Casimir inequalities for a spin-(2, 1) Heisenberg strip with two sites and one pentagon per cell

Each cell n ∈ ℤ has spins aₙ and bₙ of lengths 2 and 1 (ħ = 1), and

H = Σₙ [8 aₙ·bₙ + 3 aₙ·aₙ₊₁ + 4 bₙ·bₙ₊₂].

Bound the ground-state energy per cell, e, in exact rationals by adding angular momenta.

Bounds and percentage ranges are rounded outwards (lower ends down, upper ends up), but a fraction's decimal after ≈ is rounded to the nearest. The gap and percentages come from the printed bounds.

Averaged over n, let x = ⟨aₙ·bₙ⟩, y = ⟨aₙ·aₙ₊₁⟩ and z = ⟨bₙ·bₙ₊₂⟩, so that e = 8x + 3y + 4z. A block here is two groups of spins, with one coupling inside each and one between them. The pairs in a group of total length A add up to [A(A + 1) − Σs(s + 1)]/2, and groups of lengths A ≥ B have a scalar product in [−B(A + 1), AB]. A block's lowest level, averaged over its images under the lattice's symmetries, is a linear inequality on the means, and a linear program combines these.

Single bonds give x ≥ −3, y ≥ −6 and z ≥ −2, so e ≥ −24 − 18 − 8 = −50.

Blocks of three spins:
- b₃·(b₁ + a₃) ≥ −1×(3 + 1), so x + z ≥ −4 (the last optimum had −5).
- a₂·(a₁ + a₃) ≥ −2×(4 + 1), so y ≥ −5 (was −6).
Then e = 4x + 4(x + z) + 3y ≥ −12 − 16 − 15 = −43. An optimal point is x = −3, y = −5, z = −1.

Blocks of four spins:
- a₂·(a₁ + b₂ + a₃) ≥ −2×(5 + 1), so x + 2y ≥ −12 (was −13).
Then e = (5/2)x + (3/2)(x + 2y) + 4(x + z) ≥ −15/2 − 18 − 16 = −83/2 = −41.5. An optimal point is x = −3, y = −9/2, z = −1. Such blocks of five or six gain nothing in x, y and z alone.

Bring in the uncoupled p = ⟨aₙ·bₙ₊₁ + bₙ·aₙ₊₁⟩/2, which must cancel in the end:
- With a₂ + b₂ of length 1, 2 or 3, 2 (a₁ + a₃)·(a₂ + b₂) + 5 a₂·b₂ is at least −10 − 15 = −25, −20 − 5 = −25 or −30 + 10 = −20, so 5x + 4y + 4p ≥ −25.
- With b₁ + b₃ of length 0, 1 or 2, −a₂·(b₁ + b₃) + b₁·b₃ is at least 0 − 2 = −2, −2 − 1 = −3 or −4 + 1 = −3, so z − 2p ≥ −3.
Then e = (7/4)x + (3/4)(5x + 4y + 4p) + (5/2)(x + z) + (3/2)(z − 2p) ≥ −21/4 − 75/4 − 10 − 9/2 = −77/2 = −38.5. An optimal point is x = −3, y = −7/2, z = −1, p = 1.

Bring in the uncoupled q = ⟨aₙ·bₙ₊₂ + bₙ·aₙ₊₂⟩/2 and r = ⟨aₙ·aₙ₊₂⟩, which must cancel in the end:
- With a₂ + b₂ + a₃ + b₃ of length 0, 1, 2, 3, 4, 5 or 6, −b₁·(a₂ + b₂ + a₃ + b₃) + a₂·b₂ + a₂·a₃ + a₂·b₃ + b₂·a₃ + b₂·b₃ + a₃·b₃ is at least −8, −8, −7, −5, −2, 2 or 7, so 2x + y − z + p − q ≥ −8.
- Of the 15 choices of length for a₁ + a₃ and a₂ + b₂, 4 (a₁ + a₃)·(a₂ + b₂) + a₁·a₃ + 10 a₂·b₂ is least at (3, 1), (4, 1) and (4, 2), the first giving −16 + 0 − 30 = −46, so 10x + 8y + 8p + r ≥ −46.
- With b₁ + a₃ of length 1, 2 or 3, 3 b₃·(b₁ + a₃) + b₁·a₃ is at least −6 − 3 = −9, −9 − 1 = −10 or −12 + 2 = −10, so 3x + 3z + q ≥ −10.
- With a₁ + b₁ and a₃ + b₃ of lengths (1, 1), (1, 2), (1, 3), (2, 1), (2, 2), (2, 3), (3, 1), (3, 2) or (3, 3), −5 (a₁ + b₁)·(a₃ + b₃) + 3 a₁·b₁ + 5 a₃·b₃ is at least −29, −24, −14, −28, −28, −23, −24, −29 or −29, so 8x − 5z − 10q − 5r ≥ −29.
Then e = (7/55)x + (5/11)(2x + y − z + p − q) + (7/22)(10x + 8y + 8p + r) + (12/11)(3x + 3z + q) + (7/110)(8x − 5z − 10q − 5r) + (3/2)(z − 2p) ≥ −21/55 − 40/11 − 161/11 − 120/11 − 203/110 − 9/2 = −395/11 ≈ −35.9091. An optimal point is x = −3, y = −37/11, z = −5/11, p = 14/11, q = 4/11, r = 8/11.

All two-group blocks of up to six among nine consecutive spins (ordered a₁, b₁, a₂, …), with 13 unknowns, give e ≥ −6396/179 ≈ −35.7318 from 10 inequalities, a separate certificate that is not printed. The uncoupled p, q and r were picked with hindsight, by trying subsets of the means in this program's certificate.

From above, take products of blocks in which two groups at full length are coupled to their least total spin. The projection theorem gives the moments, and a bond between blocks has their product. Periods of 1, 2, 3 and 4 cells were searched.
- Single spins, repeated every two cells: point a₁, b₂ up and b₁, a₂ down. Then x = −2, y = −4 and z = 1, so e ≤ −24.
- Pairs, repeated every two cells: couple a₁ with b₁ to total spin 1, pointing up, so that ⟨a₁·b₁⟩ = −3, ⟨aᶻ₁⟩ = 3/2 and ⟨bᶻ₁⟩ = −1/2; likewise a₂ with b₂, pointing down. Then x = −3, y = −9/4 and z = 1/4, so e ≤ −119/4 = −29.75.
- Up to five spins: nothing lower was found.

Numerically, locally translation-invariant density matrices on 6 spins certify e ≥ −33.970 (0.7 s for the best cluster tried), and a matrix-product state of bond dimension 32 certifies e ≤ −33.366 (1 s). The gap between the rational bounds −6396/179 (from all two-group blocks) and −119/4 is 5.98, about 18% of |e| ≈ 33.366. By the numerical bounds, the rational lower bound's own error is 29 to 40% of that gap.

The matrix-product state has x = −2.9375, y = −3.4139, z = 0.0940, p = 1.2616, q = −0.4492 and r = 1.4414 (uncertified). Its excess over −395/11 is the sum of each inequality's slack times its multiplier:

inequality | slack | multiplier | product
x ≥ −3 | 0.0625 | 7/55 | 0.0080
2x + y − z + p − q ≥ −8 | 0.3279 | 5/11 | 0.1490
10x + 8y + 8p + r ≥ −46 | 0.8480 | 7/22 | 0.2698
3x + 3z + q ≥ −10 | 1.0203 | 12/11 | 1.1131
8x − 5z − 10q − 5r ≥ −29 | 2.3150 | 7/110 | 0.1473
z − 2p ≥ −3 | 0.5708 | 3/2 | 0.8562

These products, from the rounded means, add up to 2.5434.

With coupling J on the z bonds, e = 8x + 3y + Jz. Keep to coupled pairs. Other blocks then matter too:
- b₃·(b₁ + a₃ + b₅) ≥ −1×(4 + 1), so x + 2z ≥ −5.
- b₃·(b₁ + b₅) ≥ −1×(2 + 1), so z ≥ −3/2.

J | optimal x, y, z | e ≥
0 to 13 | −3, −9/2, −1 | −75/2 − J
13 to 32 | −2, −5, −3/2 | −31 − (3/2)J